Anticommuting sets for a multi-spin Ising model in a transverse field on two triangles that share a side

Each site has a spin ½ with Pauli matrices X, Y, Z, and a string is a product of these. Enclose the lowest eigenvalue E₀ of
  (a) H = Z₁Z₂Z₃ + Z₂Z₃Z₄ − 5X₁ − 5X₂ − 5X₃ − 5X₄
  (b) H = −Z₁Z₂Z₃ − Z₂Z₃Z₄ − X₁ − X₂ − X₃ − X₄
  (c) H = Z₁Z₂Z₃ + Z₂Z₃Z₄ − 4X₁ − 4X₂ − 4X₃ − 4X₄

Bounds are rounded outwards (lower ones down, upper ones up). Percentages come from the rounded numbers as printed.

(a) Giving each term its own lowest eigenvalue, E₀ ≥ −22. These terms anticommute:
  Z₁Z₂Z₃ with X₁, X₂, X₃
  Z₂Z₃Z₄ with X₂, X₃, X₄
A sum Σ aP of mutually anticommuting strings squares to Σ a², so it is at least −√(Σ a²). Splitting the terms into such groups,
  −5X₃ + Z₁Z₂Z₃ ≥ −√(25 + 1) = −√26
  −5X₄ + Z₂Z₃Z₄ ≥ −√(25 + 1) = −√26
  −5X₁ − 5X₂ ≥ −10 (term by term)
and E₀ ≥ −10 − 2√26 ≥ −20.1981.

Putting a = ⟨P⟩ gives Σ⟨P⟩² ≤ 1 on any such set. These inequalities can be added with weights, even where the sets overlap. The weighted sets
  1 × {Z₁Z₂Z₃, X₁}
  1 × {Z₁Z₂Z₃, X₂}
  1 × {Z₂Z₃Z₄, X₃}
  1 × {Z₂Z₃Z₄, X₄}
add up to 2⟨Z₁Z₂Z₃⟩² + 2⟨Z₂Z₃Z₄⟩² + ⟨X₁⟩² + ⟨X₂⟩² + ⟨X₃⟩² + ⟨X₄⟩² ≤ 4. By Cauchy–Schwarz, with each squared coupling divided by its coefficient in that sum,
  ⟨H⟩² ≤ 4·(1/2 + 1/2 + 25 + 25 + 25 + 25) = 404,
so E₀ ≥ −2√101 ≥ −20.0998.

For an upper bound, take the state with X₁ = X₂ = X₃ = X₄ = 1. Only products of the fixed strings have nonzero means, so ⟨Z₁Z₂Z₃⟩ = ⟨Z₂Z₃Z₄⟩ = 0. This gives ⟨H⟩ = −5 − 5 − 5 − 5 = −20.

Hence −20.0998 ≤ E₀ ≤ −20, a gap of 0.50% of the trial energy's depth below the spectrum's mean (at 0). Numerically (uncertified) E₀ ≈ −20.0667, so the upper bound has 67% of the slack. In the numerical ground state the sets have Σ⟨P⟩² ≈ 1.00, 1.00, 1.00, 1.00. Equality in the bound would need, among other things, ⟨Z₁Z₂Z₃⟩ ≈ −0.10 and ⟨Z₂Z₃Z₄⟩ ≈ −0.10, where that state has −0.07 and −0.07.

(b) Term by term, E₀ ≥ −6. Grouping the terms,
  −X₃ − Z₁Z₂Z₃ ≥ −√(1 + 1) = −√2
  −X₄ − Z₂Z₃Z₄ ≥ −√(1 + 1) = −√2
  −X₁ − X₂ ≥ −2 (term by term)
and E₀ ≥ −2 − 2√2 ≥ −4.8285.

The weighted sets
  1 × {Z₁Z₂Z₃, X₁}
  1 × {Z₁Z₂Z₃, X₂}
  1 × {Z₂Z₃Z₄, X₃}
  1 × {Z₂Z₃Z₄, X₄}
add up to 2⟨Z₁Z₂Z₃⟩² + 2⟨Z₂Z₃Z₄⟩² + ⟨X₁⟩² + ⟨X₂⟩² + ⟨X₃⟩² + ⟨X₄⟩² ≤ 4. By Cauchy–Schwarz,
  ⟨H⟩² ≤ 4·(1/2 + 1/2 + 1 + 1 + 1 + 1) = 20,
so E₀ ≥ −2√5 ≥ −4.4722.

For an upper bound, start from the state with X₁ = X₂ = X₃ = X₄ = 1. With c = cos θ and s = sin θ, U = exp(iθG/2) has U†PU = cP + i·sPG if P anticommutes with G. Apply U in turn for
  G = Z₂Z₃Y₄, c₁ = 24/25, s₁ = 7/25
  G = Y₁Z₂Z₃, c₂ = 24/25, s₂ = 7/25
Only products of the fixed strings have nonzero means in the starting state, so ⟨Z₁Z₂Z₃⟩ = s₂ = 7/25, ⟨Z₂Z₃Z₄⟩ = s₁ = 7/25, ⟨X₁⟩ = c₂ = 24/25, ⟨X₂⟩ = ⟨X₃⟩ = c₁c₂ = 576/625, ⟨X₄⟩ = c₁ = 24/25. This gives ⟨H⟩ = −7/25 − 7/25 − 24/25 − 576/625 − 576/625 − 24/25 = −4.3232.

Hence −4.4722 ≤ E₀ ≤ −4.3232, a gap of 3.4% of the trial energy's depth below the spectrum's mean (at 0). Numerically E₀ ≈ −4.3402, so the lower bound has 89% of the slack. In the ground state the sets have Σ⟨P⟩² ≈ 0.99, 0.91, 0.91, 0.99. Equality in the bound would need, among other things, ⟨Z₁Z₂Z₃⟩ ≈ 0.45 and ⟨Z₂Z₃Z₄⟩ ≈ 0.45, where that state has 0.34 and 0.34.

(c) Term by term, E₀ ≥ −18. Grouping the terms,
  −4X₃ + Z₁Z₂Z₃ ≥ −√(16 + 1) = −√17
  −4X₄ + Z₂Z₃Z₄ ≥ −√(16 + 1) = −√17
  −4X₁ − 4X₂ ≥ −8 (term by term)
and E₀ ≥ −8 − 2√17 ≥ −16.2463.

The weighted sets
  1 × {Z₁Z₂Z₃, X₁}
  1 × {Z₁Z₂Z₃, X₂}
  1 × {Z₂Z₃Z₄, X₃}
  1 × {Z₂Z₃Z₄, X₄}
add up to 2⟨Z₁Z₂Z₃⟩² + 2⟨Z₂Z₃Z₄⟩² + ⟨X₁⟩² + ⟨X₂⟩² + ⟨X₃⟩² + ⟨X₄⟩² ≤ 4. By Cauchy–Schwarz,
  ⟨H⟩² ≤ 4·(1/2 + 1/2 + 16 + 16 + 16 + 16) = 260,
so E₀ ≥ −2√65 ≥ −16.1246.

For an upper bound, take the state with X₁ = X₂ = X₃ = X₄ = 1. Then ⟨Z₁Z₂Z₃⟩ = ⟨Z₂Z₃Z₄⟩ = 0. This gives ⟨H⟩ = −4 − 4 − 4 − 4 = −16.

Hence −16.1246 ≤ E₀ ≤ −16, a gap of 0.78% of the trial energy's depth below the spectrum's mean (at 0). Numerically E₀ ≈ −16.0835, so the upper bound has 67% of the slack. In the ground state the sets have Σ⟨P⟩² ≈ 1.00, 0.99, 0.99, 1.00. Equality in the bound would need, among other things, ⟨Z₁Z₂Z₃⟩ ≈ −0.12 and ⟨Z₂Z₃Z₄⟩ ≈ −0.12, where that state has −0.08 and −0.08.